Handy–Bessis bounds for the well x⁸ + 4x⁴ − x

A particle on the whole line has H = ½p² + V, with V = x⁸ + 4x⁴ − x and ħ = m = 1. Bound the lowest level, E₀.

Bounds, including derived ones, are rounded outwards (lower ones down, upper ones up). Widths come from the printed numbers.

The lowest state has no node, so μₜ = ∫xᵗψ dx are the moments of a positive measure. For a test function h, (H − E)h = R with
  R = −0.5h″ + (x⁸ + 4x⁴ − x − E)h.
At E = E₀, ∫Rψ dx = 0. Taking h = xᵗ gives
  μₜ₊₈ + 4μₜ₊₄ − μₜ₊₁ − Eμₜ − 0.5t(t − 1)μₜ₋₂ = 0
With μ₀ = 1, in terms of E, μ₁, μ₂, μ₃, μ₄, μ₅, μ₆ and μ₇,
  μ₈ = E + μ₁ − 4μ₄
  μ₉ = Eμ₁ + μ₂ − 4μ₅
  μ₁₀ = 1 + Eμ₂ + μ₃ − 4μ₆
  μ₁₁ = 3μ₁ + Eμ₃ + μ₄ − 4μ₇

Their Hankel matrix must be positive. For instance,
  μ₆μ₈ − μ₇² = Eμ₆ + μ₁μ₆ − 4μ₄μ₆ − μ₇² ≥ 0
  μ₈μ₁₀ − μ₉² = E + μ₁ + E²μ₂ + Eμ₃ − 4μ₄ − 4Eμ₆ − E²μ₁² − Eμ₁μ₂ + μ₁μ₃ + 8Eμ₁μ₅ − 4μ₁μ₆ − μ₂² − 4Eμ₂μ₄ + 8μ₂μ₅ − 4μ₃μ₄ + 16μ₄μ₆ − 16μ₅² ≥ 0
Where that fails, some h has R > 0, which the integral above forbids at E₀. At E = 0.5,
  h = x⁴ − x³ − 3x² + x + 4
  h″ = 12x² − 6x − 6
  R = x¹² − x¹¹ − 3x¹⁰ + x⁹ + 8x⁸ − 4x⁷ − 12x⁶ + 3x⁵ + 16.5x⁴ + 3.5x³ − 5.5x² − 1.5x + 1
R is positive, with minimum 0.14 at x ≈ 0.415. As h > 0 too, the local energy E + R/h exceeds E, and E₀ > 0.5 (Barta).
At E = 1.4,
  h = x⁶ − x⁵ − 6x⁴ + 3x³ + 15x² − 3x − 11.4
  h″ = 30x⁴ − 20x³ − 72x² + 18x + 30
  R = x¹⁴ − x¹³ − 6x¹² + 3x¹¹ + 19x¹⁰ − 7x⁹ − 35.4x⁸ + 11x⁷ + 59.6x⁶ − 4.6x⁵ − 55.2x⁴ − 9.2x³ + 18x² + 6.6x + 0.96
R is positive, with minimum 0.35 at x ≈ −0.197. Here h changes sign at x ≈ −1.04 and 1.22. Kept only where h < 0, so that hR < 0, the test function is a trial state of energy below E, so E₀ < 1.4.
The table has the best bounds found as more moments are used, each with an exactly checked h. Diagonalization guides the search for E. The interval's width is relative to the first excitation energy, E₁ − E₀ ≈ 2.99.

moments up to | matrix size | E₀ | width | seconds
x⁸ | 5 | ≥ −0.4 | — | 0.02
x¹⁰ | 6 | ≥ −0.4 | — | 0.02
x¹² | 7 | ≥ 0.68 | — | 0.02
x¹⁴ | 8 | [0.89, 1.29] | 0.13 | 0.03
x¹⁶ | 9 | [0.90, 1.12] | 0.074 | 0.03
x²⁰ | 11 | [1.045, 1.0603] | 0.0051 | 0.05
x²⁴ | 13 | [1.05528, 1.05589] | 2.0×10⁻⁴ | 0.08
x²⁸ | 15 | [1.05559, 1.05573] | 4.7×10⁻⁵ | 0.1
x³² | 17 | [1.055644, 1.055668] | 8.0×10⁻⁶ | 0.2
x⁴⁰ | 21 | [1.05564928, 1.05564956] | 9.4×10⁻⁸ | 0.3

Any positive factor may multiply both the measure and the test function, which changes the recursion. With moments up to x¹⁶, and factors scaled to the diagonalized state's size:

factor | E₀ | width
exp(−0.6x²) | [1.00, 1.082] | 0.027
exp(−1.4x²) | [1.046, 1.096] | 0.017
exp(−4x²) | [1.040, 1.19] | 0.050
exp(−0.6x⁴) | [1.037, 1.12] | 0.028
exp(−1.6x⁴) | ≤ 1.30 | —
exp(−4x⁴) | ≤ 1.7 | —

With the factor exp(−1.4x²),
  R = −0.5h″ + 2.8xh′ + (x⁸ + 4x⁴ − 3.92x² − x + 1.4 − E)h
  μₜ₊₈ + 4μₜ₊₄ − 3.92μₜ₊₂ − μₜ₊₁ + [1.4(2t + 1) − E]μₜ − 0.5t(t − 1)μₜ₋₂ = 0
At E = 1.043,
  h = x⁸ + 0.3x⁷ − 1.7x⁶ − 2x⁵ − 4.4x⁴ + 0.7x³ + 4.3x² + 4.4x + 12.2
  h′ = 8x⁷ + 2.1x⁶ − 10.2x⁵ − 10x⁴ − 17.6x³ + 2.1x² + 8.6x + 4.4
  h″ = 56x⁶ + 12.6x⁵ − 51x⁴ − 40x³ − 52.8x² + 4.2x + 8.6
  R = x¹⁶ + 0.3x¹⁵ − 1.7x¹⁴ − 2x¹³ − 0.4x¹² + 1.9x¹¹ − 6.42x¹⁰ − 5.776x⁹ + 23.721x⁸ + 18.3271x⁷ − 20.7189x⁶ − 15.758x⁵ + 5.8932x⁴ + 4.5819x³ − 0.2089x² − 0.4092x + 0.0554
R is positive, with minimum 0.0043 at x ≈ 0.181. Also h > 0, so E₀ > 1.043.
At E = 1.11,
  h = x⁶ + 10x⁵ + 40x⁴ − x³ − 27.4x² − 29.6x − 84
  h′ = 6x⁵ + 50x⁴ + 160x³ − 3x² − 54.8x − 29.6
  h″ = 30x⁴ + 200x³ + 480x² − 6x − 54.8
  R = x¹⁴ + 10x¹³ + 40x¹² − x¹¹ − 23.4x¹⁰ + 10.4x⁹ + 72.08x⁸ − 44.2x⁷ − 259.31x⁶ − 11.58x⁵ + 217.008x⁴ + 34.742x³ − 42.506x² − 4.464x + 3.04
R is positive, with minimum 0.34 at x ≈ 0.310. Here h changes sign at x ≈ −1.34 and 1.33, so E₀ < 1.11.

moments up to | E₀ with this factor | width | seconds
x⁸ | ≥ −0.3 | — | 0.01
x¹⁰ | [0.74, 1.9] | 0.39 | 0.02
x¹² | [0.74, 1.17] | 0.14 | 0.03
x¹⁴ | [0.96, 1.098] | 0.046 | 0.04
x¹⁶ | [1.046, 1.096] | 0.017 | 0.04
x²⁰ | [1.0516, 1.0566] | 0.0017 | 0.07
x²⁴ | [1.05554, 1.05614] | 2.0×10⁻⁴ | 0.09
x²⁸ | [1.05559, 1.055662] | 2.4×10⁻⁵ | 0.1
x³² | [1.0556478, 1.055656] | 2.7×10⁻⁶ | 0.3
x⁴⁰ | [1.05564931, 1.05564944] | 4.3×10⁻⁸ | 0.5

Perturbation theory about the oscillator 3.92x², whose lowest state is exp(−1.4x²), multiplies that state by 1 + h₁ + h₂ + …, with
  h₁ = (470400x + 277359x² − 601650x⁴ − 98000x⁶ − 58800x⁸)/1317120
Its partial sums, of the terms as rounded, compare with the best bounds on E₀ as follows.

order | energy term | sum | (sum − nearer bound)/(E₁ − E₀)
0 and 1 | ≈ 1.189 | 1.189 | 0.045
2 | ≈ −0.436 | 0.753 | −0.10
3 | ≈ 3.434 | 4.187 | 1.0
4 | ≈ −75.119 | −70.932 | −24

Let E* be the lowest level for V = x⁸ + 4x⁴ − 0.5x. With test functions exp(−1.4x²) h,
  R = −0.5h″ + 2.8xh′ + (x⁸ + 4x⁴ − 3.92x² − 0.5x + 1.4 − E)h
  μₜ₊₈ + 4μₜ₊₄ − 3.92μₜ₊₂ − 0.5μₜ₊₁ + [1.4(2t + 1) − E]μₜ − 0.5t(t − 1)μₜ₋₂ = 0
  μ₈ = −1.4 + E + 0.5μ₁ + 3.92μ₂ − 4μ₄
  μ₉ = −4.2μ₁ + Eμ₁ + 0.5μ₂ + 3.92μ₃ − 4μ₅
  μ₁₀ = 1 − 7μ₂ + Eμ₂ + 0.5μ₃ + 3.92μ₄ − 4μ₆
At E = 1,
  h = x⁶ − 0.4x⁵ − 6x⁴ + x³ + 6x² + 3x + 15.3
  h′ = 6x⁵ − 2x⁴ − 24x³ + 3x² + 12x + 3
  h″ = 30x⁴ − 8x³ − 72x² + 6x + 12
  R = x¹⁴ − 0.4x¹³ − 6x¹² + x¹¹ + 10x¹⁰ + 1.4x⁹ − 12.62x⁸ + 5.068x⁷ + 64.92x⁶ + 5.32x⁵ − 47.42x⁴ − 1.96x³ + 10.524x² − 1.05x + 0.12
R is positive, with minimum 0.093 at x ≈ 0.0519. Also h > 0, so E* > 1.
At E = 1.18,
  h = x⁴ − 0.5x² − 0.4x − 2.06
  h′ = 4x³ − x − 0.4
  h″ = 12x² − 1
  R = x¹² − 0.5x¹⁰ − 0.4x⁹ + 1.94x⁸ − 5.92x⁶ − 2.1x⁵ + 5.14x⁴ + 1.818x³ − 0.6348x² − 0.178x + 0.0468
R is positive, with minimum 0.0065 at x ≈ 0.225. Here h changes sign at x ≈ −1.24 and 1.37, so E* < 1.18.
Moments up to x⁴⁰ put E* in [1.09803854, 1.09803865], and E* − E₀ in [0.04238910, 0.04238934].